Is there a gap in a qutrit chain with the moves 02 ↔ 20 and 12 ↔ 21?

Each site of an infinite chain has the states |0⟩, |1⟩, |2⟩, and H = Σhᵢ, where hᵢ acts on 2 consecutive sites as 3P₁ + 2P₂ + (1/2)P₃, with orthogonal projectors on
P₁: |02⟩ − 2|20⟩
P₂: |12⟩ − 2|21⟩
P₃: the span of |01⟩, |22⟩
Bound Δ, the infimum of the positive spectrum over all finite defects and domain walls between zero-energy states.

All bounds are rounded outwards (lower ones down, upper ones up). The percentage width comes from the printed bounds, as does the percentage after “at least”, which is rounded down.

The moves conserve the counts N(1) and N(2). Up to period 3, the repeating patterns on which no term acts are 0 and 1.

Upper bounds. H maps a finite defect in such patterns only to other shapes and positions of it, and any positive level among these is at least Δ (z is the Bloch phase per step, tried at ±1). A search of hundreds of defects for low levels gave these examples:
- …000 2 000… only hops, in steps of 1. On it 5H = 15 − 6z − 6z⁻¹. At z = 1 this is 3/5.
- …000 111… cannot move. On it H = 1/2.
- …111 2 111… only hops, in steps of 1. On it 5H = 10 − 4z − 4z⁻¹. At z = 1 this is 2/5.

On 3 sites, h₁+h₂ splits the strings on which it acts into connected classes:
001 (and 3 more with this spectrum): 1/2
002 020 200: [[3,−6,0], [−6,15,−6], [0,−6,12]]/5, eigenvalues 0, 9/5, 21/5
012 021 201: [[9,−8,0], [−8,22,−12], [0,−12,29]]/10, characteristic polynomial 100x³ − 600x² + 889x − 259, eigenvalues 0.385, 1.73, 3.88
022 202 220: [[11,−12,0], [−12,30,−12], [0,−12,29]]/10, characteristic polynomial 100x³ − 700x² + 1231x − 381, eigenvalues 0.392, 2.21, 4.40
102 120 210: [[3,−6,0], [−6,14,−4], [0,−4,8]]/5, eigenvalues 0, 7/5, 18/5
112 121 211: [[2,−4,0], [−4,10,−4], [0,−4,8]]/5, eigenvalues 0, 6/5, 14/5
122 212 221: [[9,−8,0], [−8,20,−8], [0,−8,21]]/10, characteristic polynomial 100x³ − 500x² + 661x − 186, eigenvalues 0.385, 1.61, 3.01
222: 1

A short certificate, checked exactly, is M = {h₁,h₂} + ΣᵢΣ_P aᵢ(P) g(P) Pᵢ ≥ 0, where h = Σg(P) P:
projector | g | a₁, a₂ | g − Σa
P₁ | 3 | 1.6, 1.28 | 0.12
P₂ | 2 | 0.95, 0.93 | 0.12
P₃ | 1/2 | 0.19, 0.19 | 0.12
The anticommutators have total weight 1 at distance 1, as in H², and farther terms commute and have products ≥ 0. So the translates of M add up to at most H² − 0.12H, and Δ ≥ 0.12. On each class of connected states on which a term acts, M is
001 (and 3 more with this spectrum): 19/200
002 020 200: [[96,−282,180], [−282,864,−600], [180,−600,480]]/125, characteristic polynomial x(3125x² − 36000x + 14364), eigenvalues 0, 0.414, 11.1
012 021 201: [[867,−1624,960], [−1624,4368,−4440], [960,−4440,6335]]/1000, eigenvalues 0.000750, 1.34, 10.2
022 202 220: [[1655,−3240,1440], [−3240,7488,−5016], [1440,−5016,5567]]/1000, eigenvalues 0.00737, 2.00, 12.7
102 120 210: [[192,−504,240], [−504,1343,−670], [240,−670,380]]/250, characteristic polynomial x(6250x² − 47875x + 8064), eigenvalues 0, 0.172, 7.49
112 121 211: [[93,−266,160], [−266,787,−510], [160,−510,380]]/250, characteristic polynomial x(12500x² − 63000x + 10227), eigenvalues 0, 0.168, 4.87
122 212 221: [[875,−1480,640], [−1480,3172,−2424], [640,−2424,3183]]/1000, eigenvalues 0.00193, 1.19, 6.04
222: 69/100

Lower bounds. Let εₘ be the least nonzero level of m consecutive terms with open ends. Terms more than 1 apart commute, so their products are ≥ 0, and ‖h‖ ≤ 3. Squaring the block and adding its translates, as Knabe did, then gives Δ ≥ (mεₘ − 3)/(m − 1), which no length below makes positive. Gosset and Mozgunov's weights j(m + 1 − j) on the terms give (ε₇ − 1/4) at m = 7. More flexibly, a semidefinite program makes Σᵢⱼhᵢhⱼ/(m − |i − j|) − γΣhᵢ/m + Y⊗1 − 1⊗Y ≥ 0 on the block, where Y acts on the excited states of m − 1 terms, within each class of strings that they connect. Over all translates Y cancels and only distant products are missing, so H² ≥ γH and Δ ≥ γ.
m | largest matrix | εₘ ≥ | in the class of | Gosset–Mozgunov | unknowns in Y | γ | seconds
2 | 3 | 0.3847 | 122 | none | 4 | 0.318 | 0.03
3 | 6 | 0.3466 | 1122 | none | 32 | 0.399999 | 0.07
4 | 10 | 0.3314 | 11122 | none | – | not run | 0.03
5 | 20 | 0.3246 | 111122 | none | – | not run | 0.06
6 | 35 | 0.3214 | 1111122 | none | – | not run | 0.1
7 | 70 | 0.3198 | 11111122 | 0.0698 | – | not run | 0.4

What mattered at m = 3. Each version of that inequality is limited by a worst block state (uncertified), whose products at distance 0, 1, … add up to about the best γ, in units of its energy. With Y = 0 it has 12, 25, 63% of its energy on successive terms, whereas Y forces equal shares.
version | % of its energy in the leading parts of h | products by distance | γ
Y = 0 | P₃: 73, P₁: 16, P₂: 11 | 1.057, −0.934, 0.001 | 0.123
no products beyond distance 1 | P₂: 84, P₃: 16, the rest: <1 | 1.756, −1.357 | 0.3988
full | P₂: 100 | 2.000, −1.600, ≈0 | 0.399999

So 0.399999 ≤ Δ ≤ 2/5, a width of under 0.001% of the upper bound. The level ε₇ ≤ 0.3199, with <1, 1, 2, 4, 8, 19, 66% of its energy on successive terms, lies at least 20% below Δ: the ends put it inside the bulk gap.